Where Temple's bound loses for ¹A₁, ³A₁ and ³E in LiH₃⁴⁺ (tall pyramid, R = 1.5 bohr)

Two electrons move in the continuum around fixed nuclei: H(1), H(2) and H(3) form an equilateral triangle of side R, and Li is 3R/2 from each of them, where R = 1.5. In atomic units Ĥ = h₁ + h₂ + 1/r₁₂, with h = −∇²/2 − 3/r_Li − 1/r_H(1) − 1/r_H(2) − 1/r_H(3). Energies omit the nuclear repulsion, 3·1/1.5 + 3·3/2.25 = 6. The point group is C3v, with Li at (0, 0, 1.04), H(1) at (0.87, 0, −1.04), H(2) at (−0.43, 0.75, −1.04) and H(3) at (−0.43, −0.75, −1.04). In each of the sectors ¹A₁ (totally symmetric), ³A₁ and ³E (transforming like x), the levels are E₀ ≤ E₁ ≤ …, with each multiplet counted once. How is a trial function's residual spread over kinetic energy, and what does weighting it gain?

Bounds are rounded outwards (lower ones and ρ down, upper ones up), and gaps and percentages come from the printed numbers. Gaps, w and w·m are rounded up, and shares of ‖r‖² down.

Certified lower bounds on the levels of h include −5.845 (1a₁), −3.483 (2a₁), −2.581 (1e), −2.244 (3a₁), −2.094 (4a₁), −2.030 (2e) and −1.586 (3e). Their sums bound the levels of Ĥ, as the repulsion is positive. Bazley's projection, 1/r₁₂ ≥ (Q r₁₂ Q)⁻¹ with Q spanned by the pairs of 33 orbitals, restores part of it:

sector | some low configurations without repulsion | Bazley's E₀ ≥ | Bazley's E₁ ≥
¹A₁ | (1a₁)² −11.690, 1a₁ 2a₁ −9.328, 1a₁ 3a₁ −8.089 | −10.139 | −8.773
³A₁ | 1a₁ 2a₁ −9.328, 1a₁ 3a₁ −8.089, 1a₁ 4a₁ −7.939 | −8.814 | −7.531
³E | 1a₁ 1e −8.426, 1a₁ 2e −7.875, 1a₁ 3e −7.431 | −7.895 | −7.305

For a normalized ψ of K symmetrized correlated Gaussians, λ = ⟨Ĥ⟩ is an upper bound and r = (Ĥ − λ)ψ is the residual. If λ < ρ ≤ E₁, then (Ĥ − E₀)(Ĥ − ρ) ≥ 0, which gives Temple's E₀ ≥ λ − ‖r‖²/(ρ − λ). Even with half its kinetic energy, h is certified to stay above −11.9. So with T the electrons' kinetic energy and any s > 0, Ĥ + c ≥ (T + s)/2 for c = 23.8 + s/2. Dividing the product by Ĥ + c discounts the residual's short wavelengths, and gives the weighted bound E₀ ≥ λ − μ(ρ + c)/(ρ − λ) for a certified μ ≥ 2⟨r|(T + s)⁻¹|r⟩. Both norms are rounded up far enough to cover the rounding of λ.

Both norms come from m(t) = ⟨r|exp(−tT)|r⟩, in which kinetic energies above about 1/t are damped: ‖r‖² = m(0), and μ must be at least 2∫exp(−st)m(t)dt over t > 0. That integrand is convex, so trapezoids overestimate it, and any μ ≥ Σ w·m will do. The weight w is exp(−st) times the lengths of the intervals beside t, with 2/s for the unbounded one. Each sector's first table has m for several bases, and that sum for the largest, all rounded up. Its second compares some smaller bases' gaps with their error, estimated by the height δ of their λ above the best one.

¹A₁ has ρ = −8.773, s = 5 and c = 26.3:

t | m, K = 8 | m, K = 32 | m, K = 128 | w | w·m
0 | 13.2 | 3.11 | 0.368 | 1.00×10⁻⁶ | 3.68×10⁻⁷
1×10⁻⁶ | not computed | not computed | 0.0225 | 5.00×10⁻⁶ | 1.13×10⁻⁷
5×10⁻⁶ | not computed | not computed | 0.00667 | 1.90×10⁻⁵ | 1.27×10⁻⁷
2×10⁻⁵ | not computed | 0.508 | 0.00203 | 9.50×10⁻⁵ | 1.93×10⁻⁷
0.0001 | 5.47 | 0.145 | 0.000613 | 0.000480 | 2.95×10⁻⁷
0.0005 | 2.05 | 0.0389 | 0.000195 | 0.00190 | 3.71×10⁻⁷
0.002 | 0.778 | 0.0113 | 6.94×10⁻⁵ | 0.00941 | 6.54×10⁻⁷
0.01 | 0.177 | 0.00232 | 1.79×10⁻⁵ | 0.0457 | 8.19×10⁻⁷
0.05 | 0.0285 | 0.000427 | 2.73×10⁻⁶ | 0.148 | 4.05×10⁻⁷
0.2 | 0.00576 | 8.20×10⁻⁵ | 3.21×10⁻⁷ | 0.203 | 6.52×10⁻⁸

The sum is at most 3.42×10⁻⁶. With μ = 3.42×10⁻⁶ and λ = −9.9863289 the gap is 3.42×10⁻⁶·17.527/1.2133289 ≤ 0.0000495, against Temple's 0.368/1.2133289 ≤ 0.304. So E₀ ∈ [−9.9863784, −9.9863289].

K | λ | δ | ‖r‖² | μ | Temple gap/δ | weighted gap/δ
2 | −9.780 | 0.206 | 35.7 | 0.402 | 172 | 34
4 | −9.930 | 0.0563 | 23.1 | 0.114 | 355 | 31
8 | −9.972 | 0.0143 | 13.2 | 0.0287 | 770 | 29
16 | −9.9844 | 0.00193 | 7.48 | 0.00464 | 3199 | 35
32 | −9.98612 | 0.000209 | 3.11 | 0.000548 | 12266 | 38

³A₁ has ρ = −7.531, s = 5 and c = 26.3:

t | m, K = 16 | m, K = 64 | m, K = 256 | w | w·m
0 | 5.13 | 0.712 | 0.200 | 2.00×10⁻⁷ | 4.00×10⁻⁸
2×10⁻⁷ | not computed | not computed | 0.0268 | 1.00×10⁻⁶ | 2.68×10⁻⁸
1×10⁻⁶ | not computed | not computed | 0.00447 | 4.80×10⁻⁶ | 2.15×10⁻⁸
5×10⁻⁶ | not computed | 0.0739 | 0.000830 | 1.90×10⁻⁵ | 1.58×10⁻⁸
2×10⁻⁵ | not computed | 0.0387 | 0.000340 | 9.50×10⁻⁵ | 3.23×10⁻⁸
0.0001 | 0.999 | 0.0130 | 0.000127 | 0.000480 | 6.10×10⁻⁸
0.0005 | 0.281 | 0.00327 | 4.69×10⁻⁵ | 0.00190 | 8.92×10⁻⁸
0.002 | 0.119 | 0.00111 | 1.95×10⁻⁵ | 0.00941 | 1.84×10⁻⁷
0.01 | 0.0298 | 0.000285 | 6.27×10⁻⁶ | 0.0457 | 2.87×10⁻⁷
0.05 | 0.00651 | 5.84×10⁻⁵ | 1.18×10⁻⁶ | 0.148 | 1.75×10⁻⁷
0.2 | 0.00124 | 9.98×10⁻⁶ | 1.52×10⁻⁷ | 0.203 | 3.09×10⁻⁸

The sum is at most 9.64×10⁻⁷. With μ = 9.66×10⁻⁷ and λ = −8.8067180 the gap is 9.66×10⁻⁷·18.769/1.2757180 ≤ 0.0000143, against Temple's 0.200/1.2757180 ≤ 0.157. So E₀ ∈ [−8.8067323, −8.8067180].

K | λ | δ | ‖r‖² | μ | Temple gap/δ | weighted gap/δ
2 | −8.621 | 0.186 | 24.2 | 0.347 | 119 | 32
4 | −8.760 | 0.0467 | 17.0 | 0.0899 | 296 | 29
8 | −8.794 | 0.0127 | 7.96 | 0.0206 | 496 | 24
16 | −8.8043 | 0.00242 | 5.13 | 0.00523 | 1665 | 32
32 | −8.80646 | 0.000258 | 1.82 | 0.000555 | 5531 | 32

³E has ρ = −7.305, s = 5 and c = 26.3:

t | m, K = 16 | m, K = 64 | m, K = 256 | w | w·m
0 | 5.04 | 1.12 | 0.324 | 1.00×10⁻⁶ | 3.24×10⁻⁷
1×10⁻⁶ | not computed | not computed | 0.0253 | 5.00×10⁻⁶ | 1.27×10⁻⁷
5×10⁻⁶ | not computed | not computed | 0.00741 | 1.90×10⁻⁵ | 1.41×10⁻⁷
2×10⁻⁵ | not computed | 0.0829 | 0.00334 | 9.50×10⁻⁵ | 3.18×10⁻⁷
0.0001 | 1.13 | 0.0278 | 0.00127 | 0.000480 | 6.10×10⁻⁷
0.0005 | 0.416 | 0.00814 | 0.000422 | 0.00190 | 8.02×10⁻⁷
0.002 | 0.171 | 0.00298 | 0.000147 | 0.00941 | 1.39×10⁻⁶
0.01 | 0.0393 | 0.000852 | 4.73×10⁻⁵ | 0.0457 | 2.17×10⁻⁶
0.05 | 0.0107 | 0.000207 | 1.10×10⁻⁵ | 0.148 | 1.63×10⁻⁶
0.2 | 0.00249 | 3.92×10⁻⁵ | 1.64×10⁻⁶ | 0.203 | 3.33×10⁻⁷

The sum is at most 7.85×10⁻⁶. With μ = 7.85×10⁻⁶ and λ = −7.883433 the gap is 7.85×10⁻⁶·18.995/0.578433 ≤ 0.000258, against Temple's 0.324/0.578433 ≤ 0.561. So E₀ ∈ [−7.883691, −7.883433].

K | λ | δ | ‖r‖² | μ | Temple gap/δ | weighted gap/δ
2 | −7.657 | 0.226 | 23.6 | 0.346 | 297 | 83
4 | −7.809 | 0.0744 | 16.8 | 0.106 | 448 | 54
8 | −7.859 | 0.0244 | 12.0 | 0.0452 | 888 | 64

At most 2.72 m(t) of ‖r‖² can lie at kinetic energies T < 1/t, so the rest lies higher. That share is shown for the largest basis, using a lower bound on its ‖r‖². The table also gives the factors by which the error and the two norms fall as K grows, and the enclosure's width relative to the ionization energy (the ion's ground energy, from a separate trial function, less this level's upper bound: −5.843 + 9.986 = 4.143 for ¹A₁, −5.843 + 8.806 = 2.963 for ³A₁, −5.843 + 7.883 = 2.040 for ³E).

sector | share of ‖r‖² | K | δ falls by | μ by | ‖r‖² by | width | seconds for the largest basis
¹A₁ | 1 − 2.72·0.0225/0.367 ≥ 83% at T > 1000000 | 8 → 32 | 68 | 52 | 4.2 | 0.0012% | 33
³A₁ | 1 − 2.72·0.00447/0.199 ≥ 93% at T > 1000000 | 8 → 32 | 49 | 37 | 4.4 | 0.00048% | 150
³E | 1 − 2.72·0.0253/0.322 ≥ 78% at T > 1000000 | 2 → 8 | 9.3 | 7.7 | 2.0 | 0.013% | 140